Stability against breakup of charges (−1, +3, −1, −1) of masses (2, 1.5, 1.5, 1)

Four point charges move in continuous three-dimensional space, with H = Σ pᵢ²/2mᵢ + Σᵢ<ⱼ qᵢqⱼ/rᵢⱼ and ħ = 1. Particles 1 to 4 have charges −1, +3, −1, −1 and masses 2, 1.5, 1.5, 1. E is the bottom of the spectrum, at zero total momentum. Labels such as 12 name groups of particles. Is there a bound state, and by how much?

All bounds are rounded outwards (lower ones down, upper ones up). Percentages come from the printed numbers and, except the first trial function's, are rounded down.

By the HVZ theorem the continuum starts at the lowest breakup into two fragments. A trial energy proves binding only against lower bounds on those. A fragment with no attraction counts as 0, and a pair with attraction −g/r and ν = 1/mᵢ + 1/mⱼ has −g²/(2ν). Triples are bounded below by a verified local energy (Barta) or by their pairs. Upper bounds come from Gaussians or from their own breakups. Rounded outwards:
12: g = 3, ν = 7/6, energy [−3.8572, −3.8571]
23: g = 3, ν = 4/3, energy −3.375
24: g = 3, ν = 5/3, energy −2.7
123: [−6.0574, −6.0466], at least 56% below its pair 12
124: [−5.4931, −5.4809], at least 42% below its pair 12
234: [−5.0356, −5.0252], at least 48% below its pair 23

The breakups are:
fragments | their charges | energy
123 + 4 | +1, −1 | [−6.0574, −6.0466]
124 + 3 | +1, −1 | [−5.4931, −5.4809]
234 + 1 | +1, −1 | [−5.0356, −5.0252]
12 + 34 | +2, −2 | [−3.8572, −3.8571]
14 + 23 | −2, +2 | −3.375
13 + 24 | −2, +2 | −2.7
134 + 2 | −3, +3 | 0
The lowest is 123 + 4. If the lowest breakup has oppositely charged fragments, their 1/r tail binds them. Here every breakup is of that type. So the system is bound whatever a trial function gives.

A first trial function is exp(−Σ aᵢⱼrᵢⱼ²), with a₁₂ = 1.5, a₂₃ = 0.94, a₂₄ = 0.21 and the rest zero. Its kinetic energy is (3/2)Σaν ≈ (3/2)(1.5 × 7/6 + 0.94 × 4/3 + 0.21 × 5/3) ≈ 5.03. Each ⟨1/r⟩ is √(8/(πΩ)), where Ω is the pair's resistance in a network of conductances aᵢⱼ: Ω₁₂ = 0.6667, Ω₁₃ = 1.730, Ω₁₄ = 5.429, Ω₂₃ = 1.064, Ω₂₄ = 4.762, Ω₃₄ = 5.826. The potential energy is −3 × 1.954 + 1.213 + 0.6849 − 3 × 1.547 − 3 × 0.7313 + 0.6611 ≈ −10.14. The total, about −5.11, is 16% short of −6.0574.

Sums of such Gaussians, with every aᵢⱼ locally optimized as a random search adds terms, under a growing cap on their widths, give in ball arithmetic the upper bounds U. Margins are relative, and rounded down.
Gaussians | U | margin below −6.0574 | below −6.0466 (no proof) | seconds
1 | −5.37 | −11.4% | −11.2% | 0.02
3 | −6.20 | 2.35% | 2.53% | 0.07
8 | −6.56 | 8.29% | 8.49% | 0.2
20 | −6.6694 | 10.1% | 10.3% | 0.8
60 | −6.6977 | 10.5% | 10.7% | 2.5
200 | −6.7000 | 10.6% | 10.8% | 9.7

U first passes −6.0574 with three Gaussians. The system is bound, by at least 0.642. A separate splitting of H into triples gives E ≥ −6.838, so the binding energy is at most 0.792.

In the last trial state (⟨1/r⟩ is rounded so as to raise the energy, and ⟨r⟩ is uncertified):
pairs | qᵢqⱼ | ⟨1/r⟩ | ⟨r⟩ | ⟨r⟩ of the pair alone
12 | −3 | 2.3673 | 0.649 | 0.583
13 | +1 | 1.3685 | 0.983 | –
14 | +1 | 1.0011 | 1.40 | –
23 | −3 | 1.9351 | 0.803 | 0.667
24 | −3 | 1.2589 | 1.27 | 0.833
34 | +1 | 0.91464 | 1.50 | –